Is there a gap in a chain of 3 species with biased exchange?

Each site of an infinite chain has the states |0⟩, |1⟩, |2⟩, and H = Σhᵢ, where hᵢ acts on 2 consecutive sites as P₁ + P₂ + P₃, with orthogonal projectors on
P₁: |01⟩ − 3|10⟩
P₂: |02⟩ − 4|20⟩
P₃: the span of |11⟩, |22⟩
Bound Δ, the infimum of the positive spectrum over all finite defects and domain walls between zero-energy states.

All bounds are rounded outwards (lower ones down, upper ones up). The percentage after “at least” comes from the printed bounds, and is rounded down.

The moves conserve the counts N(1) and N(2). Up to period 3, the repeating patterns on which no term acts are 0 and 12.

Upper bounds. H maps a finite defect in such patterns only to other shapes and positions of it, and any positive level among these is at least Δ (z is the Bloch phase per step, tried at ±1). A search of hundreds of defects for low levels gave these examples:
- …000 2 000… only hops, in steps of 1. On it 17H = 17 − 4z − 4z⁻¹. At z = 1 this is 9/17.
- …1212 0 1212… and …2121 0 2121… form a closed class, which travels in steps of 2. On it 170H = [[177,−40−51z⁻¹], [−40−51z,163]]. At z = 1 the lowest level is (170 − 7√170)/170 ≤ 0.4632.
- …000 1 000… only hops, in steps of 1. On it 10H = 10 − 3z − 3z⁻¹. At z = 1 this is 2/5.

On 3 sites, h₁+h₂ splits the strings on which it acts into connected classes:
001 010 100: [[1,−3,0], [−3,10,−3], [0,−3,9]]/10, eigenvalues 0, 7/10, 13/10
002 020 200: [[1,−4,0], [−4,17,−4], [0,−4,16]]/17, eigenvalues 0, 13/17, 21/17
011 101 110: [[11,−3,0], [−3,10,−3], [0,−3,19]]/10, eigenvalues 7/10, 13/10, 2
012 102 120: [[17,−51,0], [−51,163,−40], [0,−40,160]]/170, characteristic polynomial x(170x² − 340x + 161), eigenvalues 0, 0.770, 1.23
021 201 210: [[10,−40,0], [−40,177,−51], [0,−51,153]]/170, characteristic polynomial x(85x² − 170x + 77), eigenvalues 0, (85 − 2√170)/85, (85 + 2√170)/85
022 202 220: [[18,−4,0], [−4,17,−4], [0,−4,33]]/17, eigenvalues 13/17, 21/17, 2
111 (and 1 more with this spectrum): 2
112 (and 3 more with this spectrum): 1

Lower bounds. Let εₘ be the least nonzero level of m consecutive terms with open ends. Terms more than 1 apart commute, so their products are ≥ 0, and ‖h‖ ≤ 1. Squaring the block and adding its translates, as Knabe did, then gives Δ ≥ (mεₘ − 1)/(m − 1). A semidefinite program also finds a γ for which H² − γH splits into positive m-term pieces and positive distant products, so Δ ≥ γ.
m | largest matrix | εₘ ≥ | in the class of | Knabe | unknowns in the program | γ | seconds
2 | 3 | 0.6932 | 021 | 0.3864 | 4 | 0.399999 | 0.05
3 | 6 | 0.5757 | 0001 | 0.363 | – | not run | 0.02
4 | 10 | 0.5145 | 00001 | 0.352 | – | not run | 0.05
5 | 20 | 0.4803 | 000001 | 0.350 | – | not run | 0.1
6 | 35 | 0.4594 | 0000001 | 0.351 | – | not run | 0.3
7 | 70 | 0.4456 | 00000001 | 0.3532 | – | not run | 0.8

A short certificate, checked exactly, is M = {h₁,h₂} + ΣᵢΣ_P aᵢ(P) Pᵢ ≥ 0, where h = ΣP:
projector | a₁, a₂ | 1 − Σa
P₁ | 3/10, 3/10 | 2/5
P₂ | 1/3, 4/15 | 2/5
P₃ | 1/4, 7/20 | 2/5
The anticommutators have total weight 1 at distance 1, as in H², and farther terms commute and have products ≥ 0. So the translates of M add up to at most H² − (2/5)H, and Δ ≥ 2/5. On each class of connected states on which a term acts, M is
001 010 100: [[3,−12,9], [−12,48,−36], [9,−36,27]]/100, eigenvalues 0 (×2), 39/50
002 020 200: [[68,−332,240], [−332,1653,−1300], [240,−1300,1360]]/4335, eigenvalues 0, 0.0478, 0.663
011 101 110: [[58,−42,9], [−42,48,−66], [9,−66,232]]/100, characteristic polynomial 400x³ − 1352x² + 847x − 12, eigenvalues 0.0145, 0.809, 2.56
012 102 120: [[153,−549,360], [−549,1997,−1400], [360,−1400,1280]]/5100, eigenvalues 0, 0.0405, 0.632
021 201 210: [[100,−520,360], [−520,2713,−1899], [360,−1899,1377]]/5100, characteristic polynomial x(43350x² − 35615x + 231), eigenvalues 0, 0.00654, 0.815
022 202 220: [[8449,−5680,960], [−5680,7632,−9008], [960,−9008,41327]]/17340, eigenvalues 0.0790, 0.709, 2.52
111 (and 1 more with this spectrum): 13/5
112 (and 1 more with this spectrum): 1/4
122 (and 1 more with this spectrum): 7/20

The certificate meets the last defect's level, so Δ = 2/5 exactly. The level ε₇ exceeds Δ by at least 11%.